One electron on the bare nuclei of C₆H₆S (SMILES C=Cc1cccs1)

The 13 nuclei of C₆H₆S are fixed by this idealized Z-matrix, in bohr and degrees:
C1
C2 C1 2.55
C3 C2 2.7 C1 123
C4 C3 2.6 C2 131 C1 0
C5 C4 2.7 C3 113 C2 180
C6 C5 2.6 C4 112 C3 0
S7 C6 3.2 C5 112 C4 0
H8 C1 2.05 C2 120 C3 180
H9 C1 2.05 C2 123 C3 0
H10 C2 2.05 C1 119 H8 0
H11 C4 2.05 C3 123 C2 0
H12 C5 2.05 C4 125 C3 180
H13 C6 2.05 C5 128 C4 180
One nonrelativistic electron in ℝ³ has H = −½Δ − Σ Zᵢ/rᵢ in atomic units. We enclose the deepest levels of this ion, C₆H₆S⁵⁷⁺.

Bounds are rounded outwards (lower ones down, upper ones up). Percentages come from the printed numbers.

Near a nucleus Z, the other 12 attract by Φ + U₁ + U₂ + …, where the multipole Uₗ has the angular mean square (Mₗrˡ)²/(2l+1), so M₁ is the field. Its 1s level should be near e = −Z²/2 − Φ. Distances are shown rounded, but all sums use them unrounded.
S7: Φ = 6/7.56 + 6/5.15 + 6/3.27 + 6/4.83 + 6/4.82 + 6/3.2 + 1/9.14 + 1/8.41 + 1/5.35 + 1/6.82 + 1/6.79 + 1/4.58 ≈ 9.079, so e ≈ −137.079. The fields, 0.59 from C6, 0.56 from C3, 0.26 from C5, 0.26 from C4 and 8 more, combine to M₁ = 1.49; M₂ = 0.273 and M₃ = 0.088.

Cutting space into disjoint balls and their exterior, with Neumann conditions, lowers every level. For a nucleus alone in a ball of radius d, the slopes of hydrogen's regular s and p solutions at Zd give floors, in units of Z²: S (d = 0.9) has its first two levels above −0.501×256 and −0.127×256; C (d = 0.7) has no level under −0.522×36; H (d = 0.6) has no level under −2.557. In S7's ball the others attract by at most Σ Z/(distance − 0.9) ≈ 6/6.66 + 6/4.25 + 6/2.37 + 6/3.93 + 6/3.92 + 6/2.3 + 1/8.24 + 1/7.51 + 1/4.45 + 1/5.92 + 1/5.89 + 1/3.68, which rounds up to 11.6. The exterior's potential is harmonic, so it is lowest on some ball's surface. For each ball, here are that attraction, the floors under its first two levels, and the floor under the potential on its surface.
ball | others | first | second | surface
C1 | 12.0 | −30.8 | – | −20.6
C2 | 15.0 | −33.8 | – | −23.6
C3 | 18.4 | −37.2 | – | −27.0
C4 | 16.1 | −34.9 | – | −24.7
C5 | 15.1 | −33.9 | – | −23.7
C6 | 15.9 | −34.7 | – | −24.5
S7 | 11.6 | −139.9 | −44.2 | −29.4
H11 (the worst H) | 14.5 | −17.1 | – | −16.2
So at most one level lies under ρ = −44.2, set by S7's second level, and the ground energy is at least −139.9, against −1682 for the united atom. The balls tried give no ρ a full hartree above the 1s levels of C, so those aren't enclosed.

With that count, Temple's lower bound lies about σ²/(−44.2 − e) under the energy of a trial function with variance σ². A plain 1s has σ² ≈ M₁²/Z² + 9M₂²/2Z⁴ + 45M₃²/Z⁶. The factor 1 + Σ Uₗ(1/(lZ²) + r/((l+1)Z)), over l ≤ L, cancels those multipoles and gains about 9M₁²/4Z⁴ + 15M₂²/2Z⁶ + 525M₃²/8Z⁸.
S7: σ² ≈ 1.49²/256 + 0.273²/14564 + 0.088²/372827 ≈ 0.0087, and with every remainder bounded it is at most 0.0087, costing 0.0087/92.9 = 9.4×10⁻⁵. Polarizing gains 7.6×10⁻⁵ + 3.3×10⁻⁸ + 1.2×10⁻¹⁰, and leaves σ² ≤ 5.6×10⁻⁶, 6.4×10⁻⁸, 4.2×10⁻⁸ for L = 1, 2, 3.

Temple's and Ritz's bounds take 0.1 s of interval arithmetic. The table has the level's enclosure without polarization, its widths before rounding as L grows, and the best enclosure.
level | near | L=0 | widths at L=1, 2, 3 | best | width/Φ
1 | S7 | [−137.079553, −137.079459] | 6×10⁻⁸, 6×10⁻¹⁰, 4×10⁻¹⁰ | [−137.079535297, −137.079535296] | 1×10⁻⁸%

To more digits S7's e is in [−137.0794594, −137.0794593], so level 1 lies between 7.58×10⁻⁵ and 7.60×10⁻⁵ below it. The balls' −139.9 was 2.1% too low.